Bounds on B₃¹³⁺ (equilateral triangle, R = 0.4 bohr) carried over from other molecules

Two electrons move in the continuum around fixed nuclei: B(1), B(2) and B(3) form an equilateral triangle of side R, where R = 0.4. In atomic units Ĥ = h₁ + h₂ + 1/r₁₂, with h = −∇²/2 − 5/r_B(1) − 5/r_B(2) − 5/r_B(3). Energies omit the nuclear repulsion, 3·25/0.4 = 187.5. The point group is D3h, with B(1) at (0.23, 0, 0), B(2) at (−0.12, 0.20, 0) and B(3) at (−0.12, −0.20, 0). How well do certified results for other charges and sizes bound the energy E of its lowest singlet and triplet, with no new integral?

Bounds are rounded outwards (lower ones down, upper ones up), with L/κ and its weighted sum rounded down. Percentages come from the printed numbers.

Let another molecule have the certified lower bound L, and fit on some of these centres when enlarged κ times. Scaling gives κT − ΣZ/r + 1/r₁₂ ≥ L/κ with its charges Z, where T is the kinetic energy. Averaging over equivalent placings shares those charges out. From a library of solved molecules of comparable charge and size, a linear program picks some, with weights w that use no more repulsion than Ĥ has (Σw ≤ 1), and leave a share t = 1 − Σwκ ≥ 0 of T. If charges totalling z are still missing, they and tT are bounded like a hydrogenic atom, which costs z²/t for singlets and 5z²/(8t) for triplets. Then E is at least Σ wL/κ less that cost. Each row names a molecule, its charges and the centres that it is put on, and κ is the first two centres' distance here over that in the molecule (rounded up if irrational).

singlets of diatomics | L | κ | Z at B(1) | L/κ | w
C₂¹⁰⁺ (6, 6) on B(1), B(2) | −62.516 | 0.4/0.5 = 0.8 | 4 | −78.145 | 0.3
O₂¹⁴⁺ (8, 8) on B(1), B(2) | −109.081 | 0.4/0.4 = 1 | 16/3 | −109.081 | 0.6
F₂¹⁶⁺ (9, 9) on B(1), B(2) | −163.698 | 0.4/0.25 = 1.6 | 6 | −102.312 | 0.1
weighted sum |  | 1 | 5 | −99.1233 | 1

No charge is missing, so E ≥ −99.1233.

singlets of up to three centres | L | κ | Z at B(1) | L/κ | w
Li₃⁷⁺ (3, 3, 3) on B(1), B(2), B(3) | −25.817 | 0.4/0.8 = 0.5 | 3 | −51.634 | 1/3
C₃¹⁶⁺ (6, 6, 6) on B(1), B(2), B(3) | −127.582 | 0.4/0.3 = 4/3 | 6 | −95.687 | 0.5625
C₃¹⁶⁺ (6, 6, 6) on B(1), B(2), B(3) | −92.328 | 0.4/0.5 = 0.8 | 6 | −115.410 | 5/48
weighted sum |  | 1 | 5 | −83.0572 | 1

No charge is missing, so E ≥ −83.0572. From above, the library's best singlet trial function for this shape, that of C₃¹⁶⁺ (6, 6, 6) on B(1), B(2), B(3), with κ = 4/3, has T ≤ 50.647, 1/r₁₂ ≤ 4.254 and Σ1/r ≥ 10.137 at B(1)/B(2)/B(3), so E ≤ 50.647/(4/3)² + (4.254 − 15·10.137)/(4/3) ≤ −82.361.

triplets of diatomics | L | κ | Z at B(1) | L/κ | w
ON¹³⁺ (8, 7) on B(1), B(2) | −88.512 | 0.4/0.4 = 1 | 5 | −88.512 | 1
weighted sum |  | 1 | 5 | −88.5120 | 1

No charge is missing, so E ≥ −88.5120.

triplets of up to three centres | L | κ | Z at B(1) | L/κ | w
Li₃⁷⁺ (3, 3, 3) on B(1), B(2), B(3) | −22.335 | 0.4/0.8 = 0.5 | 3 | −44.670 | 1/3
C₃¹⁶⁺ (6, 6, 6) on B(1), B(2), B(3) | −103.887 | 0.4/0.3 = 4/3 | 6 | −77.916 | 0.5625
C₃¹⁶⁺ (6, 6, 6) on B(1), B(2), B(3) | −82.623 | 0.4/0.5 = 0.8 | 6 | −103.279 | 5/48
weighted sum |  | 1 | 5 | −69.4760 | 1

No charge is missing, so E ≥ −69.4760. From above, the library's best triplet trial function for this shape, that of C₃¹⁶⁺ (6, 6, 6) on B(1), B(2), B(3), with κ = 4/3, has T ≤ 60.626, 1/r₁₂ ≤ 2.739 and Σ1/r ≥ 9.291 at B(1)/B(2)/B(3), so E ≤ 60.626/(4/3)² + (2.739 − 15·9.291)/(4/3) ≤ −68.367.

Solving this system directly shows the losses. In brackets is each bound's distance from the direct upper bound, relative to the ionization energy (the ion's ground energy, from a separate trial function, less this level's upper bound: −42.945 + 82.528 = 39.583 for ¹A₁′, −42.945 + 68.634 = 25.689 for ³E′):

spin | direct enclosure | direct, without electron repulsion | carried lower bounds | carried upper bound
singlet | [−82.5285420, −82.5285209] | −85.902 (8.5%) | −99.1233 (42%), −83.0572 (1.3%) | −82.361 (0.42%)
triplet | [−68.635123, −68.634742] | −70.827 (8.5%) | −88.5120 (77%), −69.4760 (3.3%) | −68.367 (1.0%)

The carried bounds alone put the triplet at least 12.8850 above the singlet.